Bounds on ground-state correlations in the spinless t–V model on the comb at n = 1/2

Spinless fermions move on an infinite one-dimensional lattice with sites A and B in each cell. Each cell's bonds, with the far end's cell offset in brackets, are of two types:
  α (backbone): A–A(1)
  β (teeth): A–B
Coordination numbers are 3 for A, and 1 for B.

  H = Σ_bonds [−t T_ij + V q_i q_j],

with T_ij = c†_i c_j + h.c. and q_i = n_i − ½. Here t = 1 and V = 1. There are n = 1/2 fermions per site, or 1 per cell, and e is the ground-state energy per site. What can be proved about ⟨q(A0) q(B0)⟩ and ⟨T(A0,B0)⟩ and about other local means, in any ground state averaged over the translations and point symmetries of H? Sites are named by position, so B1 is site B of cell 1.

Bounds and proved ranges are rounded outwards (lower ends down, upper ends up). Percentages and ratios come from the printed numbers.

Averaging also over the particle–hole symmetry changes none of the means bounded here. The state's expectation values (moments) have the given density, and obey four more kinds of constraint. Minimizing and maximizing a mean over all symmetric moments that do so is a semidefinite program, whose dual certifies the range.

Positivity: ⟨O†O⟩ ≥ 0 for every O on one bond, and for all linear combinations of the following. Operators are taken from windows: those of radius 0 to 15, counted in bonds, around the sites A0 B0 A1 B1 A2 B2 A3 B3 hold 8, 10, 14, 18, …, 62 and 66 sites. The largest supplies c_i. That of radius 6 supplies n_i; c†_i c_j; c_i c_j; q_i c_j. Here a pair i, j is a bond. Adjoints are included. Positivity is also imposed for all O on the sites A0 B0 A1 B1 A2 B2. These involve 468 moments and give e ≥ −0.724185.

Energy: a ground state lies below every trial state. Uncorrelated sites, filled at random, have energy 0. A Hartree–Fock state with about equal densities on equivalent sites gives e ≤ −0.715880. A matrix-product state of bond dimension 16 gives e ≤ −0.723421. So the moments' energy is held below −0.723421.

Stationarity: ⟨[H, O]⟩ = 0 for every number-conserving O. A search among O of low degree gave 15 independent equations with no new moments, raising the bound to −0.724073. An example follows.
O = q_k c†_i c_j − h.c., with i = A2, j = A1, k = B2, gives after merging equivalent terms
  2⟨q(A1) q(B1)⟩ + 0.25⟨T(A1,A2)⟩ − 2⟨q(A1) q(B2)⟩ − ⟨q(A1) T(B1,A2)⟩ + ⟨q(B1) T(A1,B2)⟩ + ⟨q(B2) T(A0,A2)⟩ − ⟨q(B2) T(A1,A3)⟩ − ⟨q(B1) q(B2) T(A1,A2)⟩ − ⟨q(A0) q(B2) T(A1,A2)⟩ + ⟨q(A1) q(B2) T(A2,A3)⟩ = 0.
From the best trial state's unrounded means these terms are about −0.397, 0.083, −0.053, 0.130, 0.130, 0.022, −0.001, 0.074, 0.008 and 0.004, which cancel to three decimals. Without stationarity, the moments found at the lowest and highest ⟨q(A0) q(B0)⟩ make it −0.05 and 0.06.

Stability: the state is a ground state of H − μN for some chemical potential μ, so ⟨O†[H − μN, O]⟩ ≥ 0. This is imposed for linear combinations of one-site operators from the window of radius 6. Particle–hole symmetry allows μ = 0, so they may add or remove particles. For Hermitian O it is the sum rule ⟨[O, [H, O]]⟩ ≥ 0:
  O = q(A0) gives ⟨T(A0,B0)⟩ + 2⟨T(A0,A1)⟩ ≥ 0.

The table has the proved ranges as constraints are added, and then as some are weakened again.
constraints | ⟨q(A0) q(B0)⟩ | ⟨T(A0,B0)⟩ | seconds
single bonds and energy | −0.2500 to 0.1011 | −0.0532 to 1.0000 | <0.1
positivity and energy | −0.2067 to −0.1889 | 0.8352 to 0.8834 | 3
+ stationarity | −0.1994 to −0.1966 | 0.8570 to 0.8674 | 3
+ stability | −0.1994 to −0.1966 | 0.8570 to 0.8674 | 3
all four, with the mean-field ceiling −0.715880 | −0.2012 to −0.1873 | 0.8272 to 0.8692 | 3
no energy ceiling | −0.2044 to −0.1705 | 0.5659 to 0.8692 | 3
no energy ceiling and no stability | −0.2385 to 0.2500 | −0.7693 to 0.8692 | 2
For ⟨q(A0) q(B0)⟩, stationarity narrows the range by 84%. With no ceiling it is 12 times as wide, and there stability cuts 93% of the range. For ⟨T(A0,B0)⟩, stationarity narrows the range by 78%. With no ceiling it is 29 times as wide, and there stability cuts 81% of the range.

With all constraints, the proved ranges are these, beside uncertified values.
mean | bonds apart | proved range | best trial state | mean field
⟨T(A0,B0)⟩ | 1 | 0.8570 to 0.8674 | 0.8643 | 0.8778
⟨T(A0,A1)⟩ | 1 | 0.3302 to 0.3369 | 0.3321 | 0.3336
⟨T(A0,B2)⟩ | 3 | −0.061 to −0.048 | −0.055 | −0.055
⟨T(B0,B1)⟩ | 3 | −0.338 to −0.324 | −0.333 | −0.334
⟨T(A0,A3)⟩ | 3 | −0.031 to −0.010 | −0.020 | −0.020
⟨q(A0) q(B0)⟩ | 1 | −0.1994 to −0.1966 | −0.1983 | −0.1926
⟨q(A0) q(A1)⟩ | 1 | −0.0563 to −0.0495 | −0.0522 | −0.0278
⟨q(A0) q(B1)⟩ | 2 | 0.0225 to 0.0311 | 0.0266 | 0.0000
⟨q(A0) q(A2)⟩ | 2 | −0.007 to 0.021 | 0.007 | 0.000
⟨q(A0) q(B2)⟩ | 3 | −0.022 to 0.008 | −0.007 | −0.001
⟨q(A0) q(A3)⟩ | 3 | −0.018 to 0.015 | −0.002 | −0.0001
⟨q(B0) q(B1)⟩ | 3 | −0.058 to −0.044 | −0.051 | −0.028
⟨q(B0) q(B2)⟩ | 4 | −0.021 to 0.037 | 0.006 | 0.000
⟨q(A0) q(A4)⟩ | 4 | −0.016 to 0.017 | 0.0004 | 0.000
⟨q(A0) q(B3)⟩ | 4 | −0.015 to 0.019 | 0.002 | 0.000

The ranges prove, for instance, ⟨T(A0,B0)⟩ > ⟨T(A0,A1)⟩, ⟨q(A0) q(A1)⟩ > ⟨q(A0) q(B0)⟩, ⟨q(A0) q(B1)⟩ > ⟨q(A0) q(A2)⟩ and ⟨q(A0) q(B2)⟩ > ⟨q(B0) q(B1)⟩. They exclude the mean-field value of ⟨T(A0,B0)⟩, ⟨q(A0) q(B0)⟩, ⟨q(A0) q(A1)⟩, ⟨q(A0) q(B1)⟩ and ⟨q(B0) q(B1)⟩. The energy itself is known to 0.090% of the 0.723421 gained over the uncorrelated sites: −0.724073 ≤ e ≤ −0.723421.